Anticommutation bounds for Ising bonds with mixed axes on a polyhedron of 4 triangles, 3 quadrilaterals and 3 hexagons

With Pauli matrices X, Y, Z on 13 sites, H is the sum of
−3XᵢXⱼ on i–j = 1–10, 2–7, 3–4, 4–5, 4–13, 5–6, 5–12, 6–7, 6–12, 7–8, 8–9, 8–12, 9–10, 9–12, 10–11, 11–12, 11–13, 12–13
−ZᵢZⱼ on i–j = 1–2, 1–3, 2–3
Bound its lowest eigenvalue E₀.

Bounds, including those on the stars' eigenvalues, are rounded outwards (lower ones down, upper ones up). Percentages come from the printed bounds.

The 21 terms alone give E₀ ≥ −18×3 − 3×1 = −57. If strings P anticommute in pairs, (Σ cP)² = Σ c². Split H into such groups, and add up their minima:
  −3X₁X₁₀ − Z₁Z₃ ≥ −√10
  −3X₂X₇ − Z₁Z₂ ≥ −√10
  −3X₃X₄ − Z₂Z₃ ≥ −√10
  the 15 terms left, one by one, ≥ −45
So E₀ ≥ −3×√10 − 15×3 ≥ −54.487.

Or split H into stars, each with half of each of one site's bonds. Their lowest eigenvalues are at least −1.803 for {1,2,3}, −4.5 for {4…11,13} and −9 for {12}, so E₀ ≥ −54.909.

From above, take a stabilizer state with X₁X₁₀ = X₂X₇ = X₃X₄ = X₄X₅ = X₄X₁₃ = X₅X₆ = X₅X₁₂ = X₆X₇ = X₇X₈ = X₈X₉ = X₉X₁₀ = X₁₀X₁₁ = +1. Then X₆X₁₂ = X₅X₆·X₅X₁₂ = +1, X₈X₁₂ = X₅X₆·X₅X₁₂·X₆X₇·X₇X₈ = +1, X₉X₁₂ = X₅X₆·X₅X₁₂·X₆X₇·X₇X₈·X₈X₉ = +1, X₁₁X₁₂ = X₅X₆·X₅X₁₂·X₆X₇·X₇X₈·X₈X₉·X₉X₁₀·X₁₀X₁₁ = +1, X₁₁X₁₃ = X₄X₅·X₄X₁₃·X₅X₆·X₆X₇·X₇X₈·X₈X₉·X₉X₁₀·X₁₀X₁₁ = +1 and X₁₂X₁₃ = X₄X₅·X₄X₁₃·X₅X₁₂ = +1. The other 3 terms average 0, as each anticommutes with one of these (Z₁Z₂ with X₁X₁₀, Z₁Z₃ with X₁X₁₀, Z₂Z₃ with X₂X₇). So E₀ ≤ −18×3 = −54.

A Lanczos vector on 8192 states certifies E₀ ≤ −54.29150. Relative to that upper bound, the groups are 0.36% off, the stars 1.1% and the stabilizer state 0.54%. A moment bound minimizes ⟨H⟩ requiring only ⟨O†O⟩ ≥ 0, for O in the span of 1 and:
  the 39 single Paulis (19 moments after symmetry): no gain over −57
  the 21 terms, knowing only which anticommute (Lovász): E₀ ≥ −54.487, 0.36% off
  the terms, with their true products (41 moments): E₀ ≥ −54.2959, 0.0081% off
  + all strings on a site or bond (71 moments, 0.1 s): E₀ ≥ −54.2916, <0.001% off
  + products of touching terms (169 moments, 0.2 s): E₀ ≥ −54.2916, <0.001% off
  + products of any two terms (691 moments, 4 s): E₀ ≥ −54.2916, <0.001% off

Uncertified means of each type of term:
term | Lovász | last relaxation | a ground state
XX | 0.992 | 0.994 | 0.994
ZZ | 0.316 | 0.207 | 0.207